Free energy of the ternary alloy on the square lattice with two types of bond

The infinite square lattice has a site at each integer (x,y). Sites that differ by (1,0) share a bond of type 1, and those that differ by (0,1) share a bond of type 2. Each site holds an atom a, b or c, at equal chemical potentials. aᵢ is 1 if site i holds a, [ab]ᵢⱼ is 1 if the two sites hold one a and one b, both are otherwise 0, and so on. The Boltzmann weight has a factor (1/3)^([ab]ᵢⱼ) for each bond of type 1, (2/3)^([ab]ᵢⱼ) for each bond of type 2 and (3/4)^([ac]ᵢⱼ) · (3/2)^([bc]ᵢⱼ) for each bond. Bound κ = lim Z^(1/N), where Z sums these weights on a rectangle of N sites with free boundaries. The free energy per site is −kT ln κ.

Bounds are rounded outwards (lower ones down, upper ones up), and the gaps between them come from the printed numbers.

Let λₙ and μₙ be the growth factors of Z per row on an open strip and on a cylinder, with rows of n sites along y. Building Z column by column instead uses a matrix S that is symmetric, because the weights are mirror symmetric. Rayleigh's principle for S, with half of a strip as trial vector, gives κ^(n−m) ≥ λₙ/λₘ for odd m < n, and tr Sⁿ gives κⁿ ≤ μₙ for even n (Calkin–Wilf).

Each growth factor is the top eigenvalue of a transfer matrix T. Rows equivalent under spatial symmetry form one class. Entry (i, j) sums the weights of all rows of class j that can follow one of class i.

Strip of 1, on a, b, c: 12T = [12 4 9; 4 12 18; 9 18 12] has the characteristic factor x³ − 36x² + 11x + 2028, so λ₁ ≈ 2.8260.
Strip of 2, on aa, ab, ac, bb, bc, cc: 1728T = [1728 768 1944 192 1296 972; 576 1280 2268 576 3240 1944; 1296 2016 2025 864 3780 1296; 192 768 1296 1728 7776 3888; 432 1440 1890 2592 8424 2592; 972 2592 1944 3888 7776 1728] maps (13, 23, 25, 43, 46, 47) to (202284, 358804, 385785, 667296, 706770, 726948), so 706770/46 ≤ 1728λ₂ ≤ 358804/23. Numerically, λ₂ ≈ 8.9284.
Cylinder of 2, joined both ways round, on aa, ab, ac, bb, bc, cc: 20736T = [20736 6144 17496 2304 23328 11664; 6912 10240 20412 6912 58320 23328; 15552 16128 18225 10368 68040 15552; 2304 6144 11664 20736 139968 46656; 5184 11520 17010 31104 151632 31104; 11664 20736 17496 46656 139968 20736] maps (1, 2, 2, 4, 4, 4) to (217200, 422456, 460098, 867360, 917604, 917568), so 422456/2 ≤ 20736μ₂ ≤ 460098/2. Numerically, μ₂ ≈ 10.951.

Each eigenvalue lies between a Rayleigh quotient and the largest ratio (Tv)ᵢ/vᵢ of a positive vector (Collatz–Wielandt), and what follows uses those enclosures unrounded, or the exact values. The table takes the best m, and gives the least gap so far in ln κ over the estimated entropy, Δ ≈ 0.783 per site.
n | m | κ ≥ | κ ≤ | gap/Δ | time
2 | 1 | 3.1593 | 3.3093 | 5.9% | <0.01 s
3 | 1 | 3.1972 | – | 4.4% | <0.01 s
4 | 3 | 3.2408 | 3.2430 | 0.087% | <0.01 s
5 | 3 | 3.2410 | – | 0.079% | <0.01 s
6 | 5 | 3.241266 | 3.241340 | 0.0029% | 0.01 s
7 | 5 | 3.241267 | – | 0.0029% | <0.01 s
8 | 7 | 3.2412680 | 3.2412719 | 0.00015% | 0.09 s
9 | 7 | 3.2412680 | – | 0.00015% | 0.1 s
10 | 9 | 3.24126809 | 3.24126832 | 9.1×10⁻⁶% | 1 s
11 | 9 | 3.24126809 | – | 9.1×10⁻⁶% | 1 s
12 | 11 | 3.241268094 | 3.241268109 | 5.9×10⁻⁷% | 12 s

Parity matters here: μ₃^(1/3) = 3.2318 is below κ. The trial vector may also weight the states a, b, c along each side of the strip: (2, 3, 3) lifts √(λ₃/λ₁) from 3.1972 to 3.2400, and (2, 3, 3) lifts √(λ₅/λ₃) from 3.2410610 to 3.2412627. Strips and cylinders with rows along x give 3.2412672 ≤ κ ≤ 3.2412738 up to n = 8.

Altogether 1.1759646402 ≤ ln κ ≤ 1.1759646449. With all weights raised to the powers 1 ∓ 0.0002, μ₁₂ gives κ ≤ 3.241013444 and κ ≤ 3.241522844. As ln κ is convex in that power, chords to κ ≥ 3.241268094 bound its slope, the mean log weight per site: 0.39284 ≤ ⟨ln w⟩ ≤ 0.39297. So the entropy has 0.78299 ≤ ln κ − ⟨ln w⟩ ≤ 0.78313.